The saturation field of a Heisenberg magnet on a graph of five sites and six bonds

Site i has spin sᵢ and spin vector Sᵢ (ħ = 1). When −BΣᵢ Sᵢᶻ is added, the fully polarized state is a ground state exactly when B ≥ B*. Enclose B* for
  (a) H = S₁·S₂ + S₁·S₃ + S₂·S₃ + S₂·S₄ + S₃·S₄ + S₃·S₅, with spin 5/2 on sites 1, 2, 3 and 4; 1/2 on site 5
  (b) H = S₁·S₂ + S₁·S₃ + S₂·S₃ + S₂·S₄ + S₃·S₄ + S₃·S₅, with spin 3/2 on sites 1, 2 and 4; 1 on sites 3 and 5
  (c) H = S₁·S₂ + 2S₁·S₃ + S₂·S₃ + S₂·S₄ + 2S₃·S₄ + S₃·S₅, with all spins 1/2

Bounds are rounded outwards (lower ones down, upper ones up). Percentages come from the rounded numbers as printed.

(a) Put nᵢ = sᵢ − Sᵢᶻ ≥ 0 and let J be the couplings. Counted from the polarized state, the energy is Σ Jnᵢnⱼ + Σ (B − Σⱼ Jsⱼ)nᵢ plus the transverse exchange. With |A|² = A†A, that exchange is the cross part of W/2, where
  W = (1/16)|S₃⁺ + 16S₅⁺|² + (1/55)|11S₁⁺ + 5S₂⁺ + 5S₃⁺|² + (1/55)|5S₂⁺ + 5S₃⁺ + 11S₄⁺|² + (1/880)|16S₂⁺ + 5S₃⁺|².
The rest of W is Σ κᵢSᵢ⁻Sᵢ⁺, and Sᵢ⁻Sᵢ⁺ = nᵢ(2sᵢ + 1 − nᵢ) ≤ 2sᵢnᵢ. Both W and Σ Jnᵢnⱼ are nonnegative and can be dropped. So no number of flips lowers the energy once B ≥ Σⱼ Jsⱼ + κᵢsᵢ at every site:
site | Σⱼ Jsⱼ | κᵢ | field
1 | 5 | 11/5 | 21/2
2 | 15/2 | 5/11 + 5/11 + 16/55 = 6/5 | 21/2
3 | 8 | 1/16 + 5/11 + 5/11 + 5/176 = 1 | 21/2
4 | 5 | 11/5 | 21/2
5 | 5/2 | 16 | 21/2
So B* ≤ 21/2.

One magnon, made by Σ uᵢSᵢ⁻, lowers the energy if B < Σ Jsᵢsⱼ(uᵢ − uⱼ)²/Σ sᵢuᵢ². With u = (−1, −1, 3, −1, −1),
  B* ≥ [20·4²]/[8·1² + (5/2)·3²] = 640/61 ≥ 10.4918.

Hence 10.4918 ≤ B* ≤ 10.5, a gap of 0.078% of the lower bound. Numerically (uncertified) B* ≈ 10.50000, so the lower bound has all of the slack.

(b) Now
  W = (1/22)|2S₃⁺ + 11S₅⁺|² + (1/24)|8S₁⁺ + 3S₂⁺ + 3S₃⁺|² + (1/24)|3S₂⁺ + 3S₃⁺ + 8S₄⁺|² + (1/132)|11S₂⁺ + 3S₃⁺|².
It is enough that B reach these fields:
site | Σⱼ Jsⱼ | κᵢ | field
1 | 5/2 | 8/3 | 13/2
2 | 4 | 3/8 + 3/8 + 11/12 = 5/3 | 13/2
3 | 11/2 | 2/11 + 3/8 + 3/8 + 3/44 = 1 | 13/2
4 | 5/2 | 8/3 | 13/2
5 | 1 | 11/2 | 13/2
So B* ≤ 13/2.

With u = (−1, −1, 5, −1, −1),
  B* ≥ [(11/2)·6²]/[(11/2)·1² + 5²] = 396/61 ≥ 6.4918.

Hence 6.4918 ≤ B* ≤ 6.5, a gap of 0.13% of the lower bound. Numerically B* ≈ 6.50000, so the lower bound has all of the slack.

(c) Now
  W = (1/7)|S₃⁺ + 7S₅⁺|² + (1/5)|5S₁⁺ + S₂⁺ + 2S₃⁺|² + (1/5)|S₂⁺ + 2S₃⁺ + 5S₄⁺|² + (1/315)|7S₂⁺ + 9S₃⁺|² + (40/9)|S₂⁺|².
It is enough that B reach these fields:
site | Σⱼ Jsⱼ | κᵢ | field
1 | 3/2 | 5 | 4
2 | 3/2 | 1/5 + 1/5 + 7/45 + 40/9 = 5 | 4
3 | 3 | 1/7 + 4/5 + 4/5 + 9/35 = 2 | 4
4 | 3/2 | 5 | 4
5 | 1/2 | 7 | 4
So B* ≤ 4.

With u = (−2, 0, 5, −2, −1),
  B* ≥ [(1/2)·2² + 7² + (1/4)·5² + (1/4)·6²]/[2² + (1/2)·5² + (1/2)·1²] = 265/68 ≥ 3.8970.

Hence 3.8970 ≤ B* ≤ 4, a gap of 2.6% of the lower bound. Numerically B* ≈ 3.9074, so the upper bound has 90% of the slack.